Temple and Schur bounds for Cu₄Ni as an open chain of 5

Sites 1, 2, 4, 5 are Cu²⁺ (s = 1/2); site 3 is Ni²⁺ (s = 1). H = Σ J Sᵢ·Sⱼ over 4 bonds (model values, cm⁻¹):
J = 60 on 1–2, 4–5
J = 20 on 2–3, 3–4
Bound E(S), the lowest energy of total spin S, and find the ground state's spin.

Bounds are rounded outwards (lower ones down, upper ones up), and the terms of Schur's sum are rounded up. Errors and differences come from the printed numbers.

With S(…) summing spins, H is H₀ = 60 S₁·S₂ + 60 S₄·S₅ plus V = 20 S₂·S₃ + 20 S₃·S₄. If S(1,2), S(4,5) and S(1,2,4,5) have spins a, b and c, H₀ has Kambe's levels ε = 30 a(a+1) + 30 b(b+1) − 90. Piece by piece,
  20 S₃·S(2,4) ≥ −20×1×(1 + 1) = −40
So V ≥ −40.

By Weyl, a sector's nth level is at least its nth ε − 40; ρ is this bound for n = 2. Its first Kambe state has ⟨H⟩ = η ≥ E, where each bond of V adds J × projection factors × the dot product of the groups it joins. V's squared elements w to other states follow from 6j symbols, and only nonzero ones are listed. Temple gives E ≥ η − Σw/(ρ − η) if η < ρ. The Schur complement gives E ≥ L if L < ρ and Σ w/(ε − 40 − L) ≤ η − L.

S = 1, 6 multiplets: (a, b, c) = (0, 0, 0) at ε = −90, (0, 1, 1) at −30, (1, 0, 1) at −30, (1, 1, 0) at 30, …
  η = −90 + 0 + 0 = −90, and ρ = −70.
  To (0, 1, 1) at −30: w = 20²×1/2 = 200
  To (1, 0, 1) at −30: w = 20²×1/2 = 200
  Temple: E ≥ −90 − 400/20 ≥ −110.00.
  Schur: L = −102.37 works, as 200/32.37 + 200/32.37 ≤ 6.179 + 6.179 = 12.358 ≤ 12.37.

S = 0, 3 multiplets: (a, b, c) = (0, 1, 1) at ε = −30, (1, 0, 1) at −30, (1, 1, 1) at 30.
  η = −30 + 0 + 20×(1/2)×(−2) = −50. The lowest ε is degenerate, so Weyl's E ≥ −70 stands.

S = 2, 4 multiplets: (a, b, c) = (0, 1, 1) at ε = −30, (1, 0, 1) at −30, (1, 1, 1) at 30, (1, 1, 2) at 30.
  η = −30 + 0 + 20×(1/2) = −20. The lowest ε is degenerate, so Weyl's E ≥ −70 stands.

Diagonalization certifies −97.330 ≤ E(1) ≤ −97.329. Errors from that upper end, relative to η − E ≈ −90 + 97.329 = 7.329, with Schur and Ritz keeping the lowest Kambe states exactly:
  Weyl: ≥ −130 (446%)
  Temple: ≥ −110.00 (173%)
  1 state: ≥ −102.37 (69%), ≤ −90 (100%)
  3 states: ≥ −97.411 (1.1%), ≤ −97.01 (4.4%)
Second-order perturbation theory, −90 − 200/60 − 200/60 ≈ −96.67, is too high by 9.0% of η − E.

For other spins Weyl gives E(3) ≥ −10 from (1, 1, 2). So S = 1 is lowest, by between −70 + 97.329 = 27.329 and −50 + 97.33 = 47.33 cm⁻¹.